Weighted cluster bounds for the t–Jz model on the orthogonal-dimer chain at n = 7/8

Spin-½ electrons move on an infinite one-dimensional lattice with sites A, B, C and D in each cell, and the operators c are projected so that no site is doubly occupied. Each cell's bonds, with the far end's cell offset in brackets, are of three types:
  α (sides): A–B, A–C, B–D, C–D
  β (dimers): B–C
  γ (dimers): D–A(1)
Each site has three bonds.

  H = Σ_bonds [−t T_ij + Jz(Sᶻ_i Sᶻ_j − (1/4) n_i n_j)],

with T_ij = Σ_σ (c†_iσ c_jσ + h.c.), n_i = n_i↑ + n_i↓ and S_i the spin at i. Here t = 1 and Jz = 1. There are n = 7/8 electrons per site, or 7/2 per cell, with any magnetization, and e is the ground-state energy per site. How well do clusters of 2 to 10 sites bound e from below?

Bounds are rounded outwards (lower ones down, upper ones up), and a tiny safety margin can shift even round values. Unless stated otherwise, gaps and percentages come from the printed numbers.

Single bonds. Sharing each site's terms equally among its bonds writes H − μ Σ n_i, with μ = 1.5, as a sum of two-site operators h.
  α, 4 per cell (1 = A, 2 = B): h = −T_12 + Sᶻ_1 Sᶻ_2 − 0.25 n_1 n_2 − 0.5(n_1 + n_2). With N = 0 to 2 electrons the lowest levels are 0, −1.5 and −1.5.
  β, 1 per cell (1 = B, 2 = C): the same h as α.
  γ, 1 per cell (1 = D, 2 = A): the same h as α.
A cell has ⟨Σ n_i⟩ = 3.5, so e ≥ [4 × (−1.5) − 1.5 − 1.5 + 1.5 × 3.5]/4 = −0.9375.

Upper bounds come from trial states. Uncorrelated sites, filled at random, have energy −147/512. A Fermi sea with one fixed spin direction on each site in a quadrupled cell (hardly any net spin, densities that differ by up to 0.58 on equivalent sites) gives e ≤ −0.64972. A matrix-product state of bond dimension 16 gives e ≤ −0.76695. Large domains of trial states with densities 3/4 and 1 give e ≤ −0.76801. A gap is the distance from a lower bound to −0.76801, relative to the energy −147/512 + 0.76801 ≈ 0.48090 gained over the uncorrelated sites.

Anderson's clusters. Averaging a ground state over the lattice's symmetries keeps its energy and gives equivalent terms equal means. The equivalent sites are A ~ D and B ~ C. So if a cluster operator h has the same total coefficient, for each type of term, as one cell of H − μ Σ n_i, then 4e − 3.5μ = ⟨h⟩, which is at least the lowest level λ of h over all sectors of particle number and Sᶻ. Each bound has its own best μ, and a cluster's means refer to a mixture of the lowest states of h with the right density. Several clusters (I, II, …) may share h, and then their λ add. In equal sharing, each of them counts once for every symmetric copy that it has per cell. The table gives the lower bound on e when each total is shared equally, and when the shares are optimized. Sites are named by position, so B1 is site B of cell 1.
row | sites | shape | bonds | largest sector | equal weights | optimized | gap | seconds
(a) | A0 B0 C0; B0 D0 A1 | triangle; path | 2α 1β; 1α 1γ | 6 | −1.01047 | −0.85987 | 19% | 0.1
(b) | B0 C0 D0 A1 | triangle, one dangling site | 2α 1β 1γ | 12 | −0.87200 | −0.83081 | 13% | <0.1
(c) | A0 B0 C0 D0 A1 | two triangles, one dangling site | 4α 1β 1γ | 30 | −0.79856 | −0.78628 | 3.8% | 0.2
(d) | B0 C0 D0 A1 B1 C1 | two triangles | 4α 2β 1γ | 90 | −0.81229 | −0.81229 | 9.2% | <0.1
(e) | D0 A1 B1 C1 D1 A2 | two triangles, two dangling sites | 4α 1β 2γ | 90 | −0.80834 | −0.77766 | 2.0% | 0.2
(f) | A0 B0 C0 D0 A1 B1 C1 | three triangles | 6α 2β 1γ | 210 | −0.79933 | −0.77585 | 1.6% | 0.8
(g) | A0 B0 C0 D0 A1 B1 C1 D1 | four triangles | 8α 2β 1γ | 560 | −0.77864 | −0.77378 | 1.2% | 1
(h) | A0 B0 C0 D0 A1 B1 C1 D1 A2 | four triangles, one dangling site | 8α 2β 2γ | 1680 | −0.78469 | −0.77149 | 0.72% | 4
(i) | B0 C0 D0 A1 B1 C1 D1 A2 B2 C2 | four triangles | 8α 3β 2γ | 4200 | −0.79770 | −0.77189 | 0.81% | 12
(j) | D0 A1 B1 C1 D1 A2 B2 C2 D2 A3 | four triangles, two dangling sites | 8α 2β 3γ | 4200 | −0.79099 | −0.77045 | 0.51% | 9
With equal weights (d), (e), (f), (h), (i) and (j) each lose to some smaller cluster. Optimized, (e) with 6 sites beats every equal-weight row.

Number the sites as listed, from 1. Row (a) has bonds α 12 13, β 23 in I and α 12, γ 23 in II. Its optimized weights, at μ = 1.88, round to
  h on I = −1.87(T_12 + T_13)/2 − T_23 + 2.05(Sᶻ_1 Sᶻ_2 + Sᶻ_1 Sᶻ_3)/2 + Sᶻ_2 Sᶻ_3 − 0.7(n_1 n_2 + n_1 n_3)/2 − 0.25 n_2 n_3 − 1.28 n_1 − 2.55(n_2 + n_3)/2.
  h on II = −2.13 T_12 − T_23 + 1.95 Sᶻ_1 Sᶻ_2 + Sᶻ_2 Sᶻ_3 − 0.3 n_1 n_2 − 0.25 n_2 n_3 − 1.98 n_2 − 0.5 n_3 − 1.21 n_1.
With 0, 1, 2, … electrons the lowest levels are about 0.00, −3.19, −5.040, −5.043 on I; 0.00, −3.94, −4.979, −4.978 on II. The proved minima give e ≥ [−5.04251 − 4.97871 + 1.88 × 3.5]/4 ≥ −0.86031. A separate certificate, not shown, has less rounded coefficients, and its own minima over all particle numbers give −0.85987.

Row (c) has bonds α 12 13 24 34, β 23, γ 45. Its optimized weights, at μ = 1.29, round to
  h = −1.8(T_12 + T_13)/2 − 2.2(T_24 + T_34)/2 − T_23 − T_45 + 1.84(Sᶻ_1 Sᶻ_2 + Sᶻ_1 Sᶻ_3)/2 + 2.16(Sᶻ_2 Sᶻ_4 + Sᶻ_3 Sᶻ_4)/2 + Sᶻ_2 Sᶻ_3 + Sᶻ_4 Sᶻ_5 − 0.06(n_1 n_2 + n_1 n_3)/2 − 0.94(n_2 n_4 + n_3 n_4)/2 − 0.25 n_2 n_3 − 0.25 n_4 n_5 − 1.28 n_1 − 1.3 n_4 − 2.58(n_2 + n_3)/2.
The levels are about 0.00, −3.92, −6.56, −7.56, −7.660, −7.660. The proved minimum gives e ≥ [−7.66021 + 1.29 × 3.5]/4 ≥ −0.78631. A separate certificate with less rounded coefficients gives −0.78628.

Row (e) has bonds α 23 24 35 45, β 34, γ 12 56. Its optimized weights, at μ = 1.22, round to
  h = −4(T_23 + T_24 + T_35 + T_45)/4 − T_34 − (T_12 + T_56)/2 + 4(Sᶻ_2 Sᶻ_3 + Sᶻ_2 Sᶻ_4 + Sᶻ_3 Sᶻ_5 + Sᶻ_4 Sᶻ_5)/4 + Sᶻ_3 Sᶻ_4 + (Sᶻ_1 Sᶻ_2 + Sᶻ_5 Sᶻ_6)/2 − (n_2 n_3 + n_2 n_4 + n_3 n_5 + n_4 n_5)/4 − 0.25 n_3 n_4 − 0.25(n_1 n_2 + n_5 n_6)/2 + 0.03(n_1 + n_6)/2 − 2.47(n_2 + n_5)/2 − 2.44(n_3 + n_4)/2.
The levels are about 0.00, −3.81, −6.32, −7.18, −7.382, −7.381, −7.380. The proved minimum gives e ≥ [−7.38236 + 1.22 × 3.5]/4 = −0.77809. A separate certificate with less rounded coefficients gives −0.77766.

Row (g) has bonds α 12 13 24 34 56 57 68 78, β 23 67, γ 45. In its certificate, at μ = 1.19, h is the sum over rows of the coefficient times the average of the operators.
operators | equal share | mean at equal shares (uncertified) | optimized coefficient, rounded
T_ij on α bonds, total −4:
  T_12, T_13, T_68, T_78 | 1/2 | 0.21 | −1.94
  T_24, T_34, T_56, T_57 | 1/2 | 0.18 | −2.06
Sᶻ_i Sᶻ_j on α bonds, total 4:
  Sᶻ_1 Sᶻ_2, Sᶻ_1 Sᶻ_3, Sᶻ_6 Sᶻ_8, Sᶻ_7 Sᶻ_8 | 1/2 | −0.16 | 0.42
  Sᶻ_2 Sᶻ_4, Sᶻ_3 Sᶻ_4, Sᶻ_5 Sᶻ_6, Sᶻ_5 Sᶻ_7 | 1/2 | −0.15 | 3.58
n_i n_j on α bonds, total −1:
  n_1 n_2, n_1 n_3, n_6 n_8, n_7 n_8 | 1/2 | 0.76 | −3.03
  n_2 n_4, n_3 n_4, n_5 n_6, n_5 n_7 | 1/2 | 0.76 | 2.03
n_i on A and D, total −2.38:
  n_1, n_8 | 1/2 | 0.90 | 1.38
  n_4, n_5 | 1/2 | 0.89 | −3.76
The terms that leave no choice add −(T_23 + T_67)/2 − T_45 + (Sᶻ_2 Sᶻ_3 + Sᶻ_6 Sᶻ_7)/2 − 0.25(n_2 n_3 + n_6 n_7)/2 + Sᶻ_4 Sᶻ_5 − 0.25 n_4 n_5 − 2.38(n_2 + n_3 + n_6 + n_7)/4.
The levels are about 0.00, −3.15, −5.17, −6.21, −7.03, −7.18, −7.260, −7.261, −7.260. The proved minimum gives e ≥ [−7.26055 + 1.19 × 3.5]/4 ≥ −0.77389. A separate certificate with less rounded coefficients gives −0.77378. Equal weights let ⟨T_12⟩ exceed ⟨T_24⟩ by 0.03, and the optimum brings both to about 0.20.

Reweighting (g) gains 0.00486, or 46% of its gap at equal weights. By the unrounded bounds of separate runs, reweighting only Sᶻ_i Sᶻ_j gives 37% of that gain, only T_ij gives 4%, only n_i gives 1% and only n_i n_j gives under 1%. Reweighting all but Sᶻ_i Sᶻ_j gives 92%, all but T_ij gives over 99%, all but n_i gives 60% and all but n_i n_j gives 81%.

The gap 0.00577 of (g) splits among the terms of H by the difference of their uncertified means:
term | coefficient per site | mean in the bound | in the best trial state | part of the gap
T_ij on α bonds | −1 | 0.19734 | 0.19485 | 0.0025
T_ij on β bonds | −0.25 | 0.28308 | 0.29666 | −0.0034
T_ij on γ bonds | −0.25 | 0.16261 | 0.12542 | 0.0093
Sᶻ_i Sᶻ_j on α bonds | 1 | −0.15355 | −0.15567 | −0.0021
n_i n_j on α bonds | −0.25 | 0.75587 | 0.75557 | 0.0001
Sᶻ_i Sᶻ_j on β bonds | 0.25 | 0.07167 | 0.07498 | 0.0008
n_i n_j on β bonds | −0.0625 | 0.71266 | 0.70006 | 0.0008
Sᶻ_i Sᶻ_j on γ bonds | 0.25 | −0.18340 | −0.18806 | −0.0012
n_i n_j on γ bonds | −0.0625 | 0.80036 | 0.81686 | −0.0010

Result: −0.77045 ≤ e ≤ −0.76801, a gap of 0.51%. The lower bound comes from row (j), by a separate certificate that is not shown. The best single-domain mean-field energy found, −0.64972, is too high by 0.11829 to 0.12073.